A moment bootstrap for the Kondo–Heisenberg model on the diamond lattice at n = 7/8

Spin-½ electrons move on an infinite three-dimensional lattice with sites A and B in each cell. Each site i also has a localized spin ½, labelled i′. Each cell's bonds, with the far end's cell offset in brackets, are A–B, B–A(1,0,0), B–A(0,1,0), B–A(0,0,1). Each site has four bonds.

  H = Σ_bonds [−t T_ij + J′ S_i′·S_j′] + Σ_sites J_K S_i·S_i′,

with T_ij = Σ_σ (c†_iσ c_jσ + h.c.), n_i = n_i↑ + n_i↓ and S_i the spin at i. Here t = 1, J′ = 1 and J_K = 1. There are n = 7/8 electrons per site, or 7/4 per cell, and e is the ground-state energy per site. Which families of operators raise the lower bound on e most?

Bounds on e are rounded outwards (lower ones down, upper ones up). Gaps and percentages come from the rounded bounds.

For any operators O_a, the matrix ⟨O_a† O_b⟩ is positive semidefinite. The expectation values (moments) of a ground state averaged over the symmetries of H obey this. So the least energy of all symmetric moments that do, and that have the given density, is a lower bound, which a sum of squares certifies. Sites are named by position, so B100 is site B of cell (1,0,0). The equation of motion
  [c↑(A111), H] = −[c↑(B011) + c↑(B101) + c↑(B110) + c↑(B111)] + 0.5(S(A111′)·σ c(A111))↑
suggests which O to try, with σ the Pauli matrices.

Positive density matrices on single bonds, kept throughout, give e ≥ −5.0150. At that optimum the amplitudes g = ⟨c†_i↑ c_j↑⟩ around the unprimed orbital of a site have Σg² = 4 × 0.4361² ≈ 0.761, above Pauli's limit ⟨n↑⟩(1 − ⟨n↑⟩) = 0.438 × 0.562 ≈ 0.246. Operators are taken from windows: those of radius 0 to 2, counted in bonds, around the sites A000 B000 hold 2, 8 and 26 sites. Taking as O every c_i and c†_i in the largest window gives −3.4351. That optimum has Σg² = 4 × 0.230² ≈ 0.212. The orbital is empty, spin up, spin down or doubly occupied with probabilities 0.160, 0.4025, 0.4025 and 0.035, for which Cauchy–Schwarz allows 0.4025(√0.160 + √0.035)² ≈ 0.139, so no state has these moments. Adding b_iσ = (2n_i,−σ − 1)c_iσ and S_i′ c_i gives −3.3642. With windows of radius 0, 1 and 2 this bound is −5.0150, −3.4423 and −3.3642.

Upper bounds come from trial states. Uncorrelated sites, filled at random so as to minimize just the on-site terms, have energy −0.65625. A Fermi sea among frozen local spins (hardly any net spin) gives e ≤ −2.2544. Separate rods holding 5/8 of the bonds, in matrix-product states of bond dimension 50, give e ≤ −1.8497. A gap is the distance from a lower bound to −2.2544, relative to the energy −0.65625 + 2.2544 ≈ 1.5982 gained over the uncorrelated sites.

Each round now tries every remaining family and keeps the best. One-site operators fill the window of radius 2, and the others that of radius 1, which has 7 bonds. Here a pair i, j is a bond; l is two bonds from i; ñ_i = n_i − 1. Adjoints and all spin components are included, and an index may be primed. The 3-site ρ is the density matrix of the sites A000 B000 A001. A ground state also has ⟨[H, O]⟩ = 0, which is tried for number-conserving O of low degree whose equation needs no new moments. Trials above a size limit were skipped. Each entry is the rise of the rounded lower bound, in percent of the distance 1.1098 from −3.3642 to the upper bound, and 0 stands for anything under 0.05.
family | new moments at first | round 1 | round 2 | round 3 | round 4 | round 5
{n_i, n_i², S_i S_i′, S_i, c†_i c_j} | 178 | 0.6 | 8.6 | kept | kept | kept
{c_i c_i, c_i c_j} | 24 | 0 | 0 | 0.3 | 0.2 | 0
ñ_i c_j | 52 | 0.1 | 0 | 0.4 | 0.3 | 0
S_i c_j | 166 | 2.0 | 0.9 | 1.1 | 1.3 | kept
c†_i c_j c_j | 52 | 0 | 0 | 0.1 | 0 | 0
S_i S_j | 73 | 57.9 | kept | kept | kept | kept
ñ_i ñ_j | 4 | 0 | 0 | 0 | 0 | 0
S_i b_j | 166 | 0.5 | 0 | 0 | 0.1 | 0
c†_i c_l | 29 | 0 | 0 | 0.6 | 0.4 | 0
S_i c_l | 318 | 0 | 0.8 | 0.8 | 1.1 | 0.3
S_i S_l | 211 | 0 | 5.4 | 2.0 | kept | kept
3-site ρ | 717 | 43.7 | 5.3 | 0.5 | not tried | not tried
⟨[H, O]⟩ = 0 | 0 | 0 | 0 | 0.1 | 0.1 | 0
Once S_i S_j is in, the gain from {n_i, n_i², S_i S_i′, S_i, c†_i c_j} grows from 0.6% to 8.6%. Once S_i S_j is in, the gain from S_i S_l grows from 0% to 5.4%. Most of what 3-site ρ offered in round 1 is also supplied by S_i S_j. Most of what 3-site ρ offered in round 2 is also supplied by {n_i, n_i², S_i S_i′, S_i, c†_i c_j}.

In the ladder each row adds to those above it. The last columns are some uncertified means at one optimum. Sums and limits use their unrounded values.
added | moments | largest matrix | seconds for this solve alone | lower bound | gap | S_i·S_i′ | T_ij | S_i′·S_j′ | Σg² | its Cauchy–Schwarz limit
bonds only | 36 | 10 | <0.1 | −5.0150 | 173% | −0.031 | 1.745 | −0.747 | 0.761 | 0.243
c_i | 47 | 26 | <0.1 | −3.4351 | 74% | −0.200 | 0.921 | −0.697 | 0.212 | 0.139
{b_i, S_i′ c_i} | 116 | 78 | 0.3 | −3.3642 | 69% | −0.050 | 0.913 | −0.744 | 0.209 | 0.246
S_i S_j | 189 | 78 | 0.3 | −2.7213 | 29% | −0.172 | 0.872 | −0.403 | 0.190 | 0.243
{n_i, n_i², S_i S_i′, S_i, c†_i c_j} | 526 | 121 | 2 | −2.6254 | 23% | −0.118 | 0.896 | −0.358 | 0.201 | 0.245
S_i S_l | 1052 | 169 | 6 | −2.6035 | 22% | −0.125 | 0.893 | −0.347 | 0.199 | 0.245
S_i c_j | 1197 | 169 | 7 | −2.5892 | 21% | −0.097 | 0.901 | −0.346 | 0.203 | 0.246
S_i c_l | 1527 | 169 | 12 | −2.5858 | 21% | −0.091 | 0.902 | −0.345 | 0.204 | 0.246
A spin with four neighbours has Σ_j S_i·S_j ≥ −1.5. In the row '{b_i, S_i′ c_i}', the unprimed orbital of a site holds a spin with probability 0.501, which allows −0.752, yet the sum is −1.310. The later rows respect this to 0.01 on that orbital.

From the bound −2.5858 after round 5, leaving out S_i S_j costs 0.1349; c_i costs 0.0963; {b_i, S_i′ c_i} costs 0.0659; {n_i, n_i², S_i S_i′, S_i, c†_i c_j} costs 0.0614; S_i S_l costs 0.0249; S_i c_j costs 0.0056; S_i c_l costs 0.0034.

The gap 0.3314 of the best bound splits among the terms of H by the difference of their uncertified means:
term | coefficient per site | mean in the bound | in the best trial state | part of the gap
S_i·S_i′ | 1 | −0.091 | −0.032 | 0.059
T_ij | −2 | 0.902 | 0.861 | 0.082
S_i′·S_j′ | 2 | −0.345 | −0.250 | 0.190

Result: −2.5858 ≤ e ≤ −2.2544, a gap of 21%.